The best shape of cluster for the t–J model on the stacked square-octagon lattice at n = 7/8

Spin-½ electrons move on an infinite three-dimensional lattice with sites A, B, C and D in each cell, and the operators c are projected so that no site is doubly occupied. Each cell's bonds, with the far end's cell offset in brackets, are of three types:
  α (in squares): A–B, A–D, B–C, C–D
  β (between squares): A–C(1,0,0), B–D(0,1,0)
  γ (between layers): A–A(0,0,1), B–B(0,0,1), C–C(0,0,1), D–D(0,0,1)
Each site has five bonds.

  H = Σ_bonds [−t T_ij + J(S_i·S_j − (1/4) n_i n_j)],

with T_ij = Σ_σ (c†_iσ c_jσ + h.c.), n_i = n_i↑ + n_i↓ and S_i the spin at i. Here t = 1 and J = 0.4. There are n = 7/8 electrons per site, or 7/2 per cell, and e is the ground-state energy per site.

Which of these clusters of five sites gives the highest lower bound on e? Sites are named by position, so B100 is site B of cell (1,0,0).
  (a) A001 B001 D010 D011 C101
  (b) A000 B000 A001 A002 D010
  (c) A000 B000 A001 B101 C101
  (d) A000 B000 A001 A002 C102
  (e) A000 B000 A001 D010 D011
  (f) A000 B000 C000 A001 C101
  (g) A000 B000 C000 B001 D010
  (h) A000 B000 A001 C100 C101
  (i) A000 B000 A001 B001 D010

Bounds are rounded outwards (lower ones down, upper ones up). Gaps come from the printed numbers.

Averaging a ground state over the lattice's symmetries keeps its energy and gives equivalent terms equal means. All sites are equivalent. So if a cluster operator h has the same total coefficient, for each type of term, as one cell of H − μ Σ n_i, then 4e − 3.5μ = ⟨h⟩, which is at least the lowest level λ of h over all sectors of particle number and Sᶻ. Each bound has its own best μ, and a cluster's means refer to a mixture of the lowest states of h with the right density. A cell has four α bonds, two β bonds and four γ bonds, so with the sites numbered as listed, equal weights are:
cluster | bonds | shape | weight of a bond (α, β, γ) | of a site
(a) | α 12, β 15 24, γ 34 | path | 4, 1, 4 | 4/5
(b) | α 12, β 25, γ 13 34 | path | 4, 2, 2 | 4/5
(c) | α 12 45, β 35, γ 13 | path | 2, 2, 4 | 4/5
(d) | α 12, β 45, γ 13 34 | path | 4, 2, 2 | 4/5
(e) | α 12, β 24, γ 13 45 | path | 4, 2, 2 | 4/5
(f) | α 12 23, β 45, γ 14 | path | 2, 2, 4 | 4/5
(g) | α 12 23, β 25, γ 24 | star | 2, 2, 4 | 4/5
(h) | α 12, β 14 35, γ 13 45 | 4-ring, one dangling site | 4, 1, 2 | 4/5
(i) | α 12 34, β 25, γ 13 24 | 4-ring, one dangling site | 2, 2, 2 | 4/5

Upper bounds come from trial states. Uncorrelated sites, filled at random, have energy −49/256. A Fermi sea with one fixed spin direction on each site in a doubled cell (a net spin of 0.06 per site, densities that differ by up to 0.58 on equivalent sites) gives e ≤ −0.6097. Separate rods holding 4/5 of the bonds, in matrix-product states of bond dimension 120, give e ≤ −0.7078. A gap is the distance from a lower bound to −0.7078, relative to the energy −49/256 + 0.7078 ≈ 0.5164 gained over the uncorrelated sites.

Each bound is at its best μ. N lists the particle numbers in one optimal mixture, with uncertified probabilities.
cluster | equal weights | optimized weights | gap | N | seconds
(a) | −1.3135 | −1.2539 | 106% | 4 (0.625), 5 (0.375) | <0.1
(b) | −1.2774 | −1.1790 | 91% | 4 (0.625), 5 (0.375) | <0.1
(c) | −1.2774 | −1.1860 | 93% | 4 (0.625), 5 (0.375) | 0.1
(d) | −1.2673 | −1.2192 | 99% | 4 (0.625), 5 (0.375) | <0.1
(e) | −1.2774 | −1.1860 | 93% | 4 (0.625), 5 (0.375) | <0.1
(f) | −1.2774 | −1.1790 | 91% | 4 (0.625), 5 (0.375) | 0.1
(g) | −1.1885 | −1.0616 | 69% | 4 (0.625), 5 (0.375) | <0.1
(h) | −1.2292 | −1.0957 | 75% | 4 (0.625), 5 (0.375) | 0.1
(i) | −1.0528 | −1.0246 | 61% | 4 (0.625), 5 (0.375) | 0.1

Cluster (i) is best either way. Reweighting helps (h) most, by 0.1335.

The weights of (a), at μ = 3.14, round to
  h = −4 T_12 − 0.07 T_15 − 1.93 T_24 − 4 T_34 + 1.6 S_1·S_2 − 0.04 S_1·S_5 + 0.84 S_2·S_4 + 1.6 S_3·S_4 − 0.4 n_1 n_2 + 1.21 n_1 n_5 − 1.41 n_2 n_4 − 0.4 n_3 n_4 − 3.73 n_1 − 2.54 n_2 − 2.44 n_3 − 2.57 n_4 − 1.28 n_5.
With 0, 1, 2, … electrons the lowest levels are about 0.00, −7.91, −14.46, −15.74, −16.006, −16.007. The proved minimum gives e ≥ [−16.0070 + 3.14 × 3.5]/4 ≥ −1.2543. A separate certificate, not shown, has less rounded coefficients, and its own minimum over all particle numbers gives −1.2539.

The weights of (g), at μ = 3.33, round to
  h = −4(T_12 + T_23)/2 − 2 T_25 − 4 T_24 + 1.6(S_1·S_2 + S_2·S_3)/2 + 0.8 S_2·S_5 + 1.6 S_2·S_4 − 0.4(n_1 n_2 + n_2 n_3)/2 − 0.2 n_2 n_5 − 0.4 n_2 n_4 − 2.26(n_1 + n_3)/2 − 7.31 n_2 − 2.62 n_4 − 1.13 n_5.
The levels are about 0.00, −10.59, −13.86, −14.85, −15.902, −15.900. The proved minimum gives e ≥ [−15.9019 + 3.33 × 3.5]/4 ≥ −1.0618. A separate certificate with less rounded coefficients gives −1.0616.

For (i), at μ = 2.74, h is the sum over rows of the coefficient times the average of the operators.
operators | equal share | mean at equal shares (uncertified) | optimized coefficient, rounded
T_ij on α bonds, total −4:
  T_12 | 1/2 | 0.31 | −2.22
  T_34 | 1/2 | 0.06 | −1.78
T_ij on γ bonds, total −4:
  T_13 | 1/2 | 0.06 | −1.78
  T_24 | 1/2 | 0.31 | −2.22
S_i·S_j on α bonds, total 1.6:
  S_1·S_2 | 1/2 | −0.22 | 1.05
  S_3·S_4 | 1/2 | −0.43 | 0.55
n_i n_j on α bonds, total −0.4:
  n_1 n_2 | 1/2 | 0.65 | −0.66
  n_3 n_4 | 1/2 | 0.87 | 0.26
S_i·S_j on γ bonds, total 1.6:
  S_1·S_3 | 1/2 | −0.43 | 0.55
  S_2·S_4 | 1/2 | −0.22 | 1.05
n_i n_j on γ bonds, total −0.4:
  n_1 n_3 | 1/2 | 0.87 | 0.09
  n_2 n_4 | 1/2 | 0.65 | −0.49
n_i, total −10.96:
  n_1 | 1/5 | 0.91 | −1.77
  n_2 | 1/5 | 0.74 | −3.08
  n_3 | 1/5 | 0.97 | −2.7
  n_4 | 1/5 | 0.91 | −2.11
  n_5 | 1/5 | 0.86 | −1.3
The terms that leave no choice add −2 T_25 + 0.8 S_2·S_5 − 0.2 n_2 n_5.
The levels are about 0.00, −6.79, −11.58, −13.32, −13.689, −13.687. The proved minimum gives e ≥ [−13.6893 + 2.74 × 3.5]/4 ≥ −1.0249. A separate certificate with less rounded coefficients gives −1.0246. Equal weights let ⟨T_24⟩ exceed ⟨T_13⟩ by 0.25, and the optimum brings both to about 0.22.

The gap 0.3168 of (i) splits among the terms of H by the difference of their uncertified means:
term | coefficient per site | mean in the bound | in the best trial state | part of the gap
T_ij on α bonds | −1 | 0.2224 | 0.1704 | 0.0520
T_ij on β bonds | −0.5 | 0.2446 | 0.0000 | 0.1223
T_ij on γ bonds | −1 | 0.2224 | 0.1737 | 0.0487
S_i·S_j on α bonds | 0.4 | −0.2507 | −0.2828 | −0.0128
S_i·S_j on β bonds | 0.2 | −0.3472 | 0.0000 | 0.0694
S_i·S_j on γ bonds | 0.4 | −0.2507 | −0.1512 | 0.0398
Three smaller terms, not listed, make up −0.0027. These approximate parts add up to 0.3167.

Two shapes can share H, each adding its own λ. Pairing (i) with (g) gives −1.0215 and with (h) −1.0222, and pairing it with (a), (b), (c), (d), (e) or (f) gains nothing at this precision.

Result: −1.0215 ≤ e ≤ −0.7078, a gap of 61%. The lower bound comes from pairing (i) with (g), by a separate certificate that is not shown. The best mean-field energy found, −0.6097, is too high by 0.0981 to 0.4118.

With J tripled, the optimized bounds become (a) −2.5342, (b) −2.2943, (c) −2.3152, (d) −2.4105, (e) −2.3152, (f) −2.2943, (g) −1.9994, (h) −2.1372 and (i) −2.0381, so now (g) is best.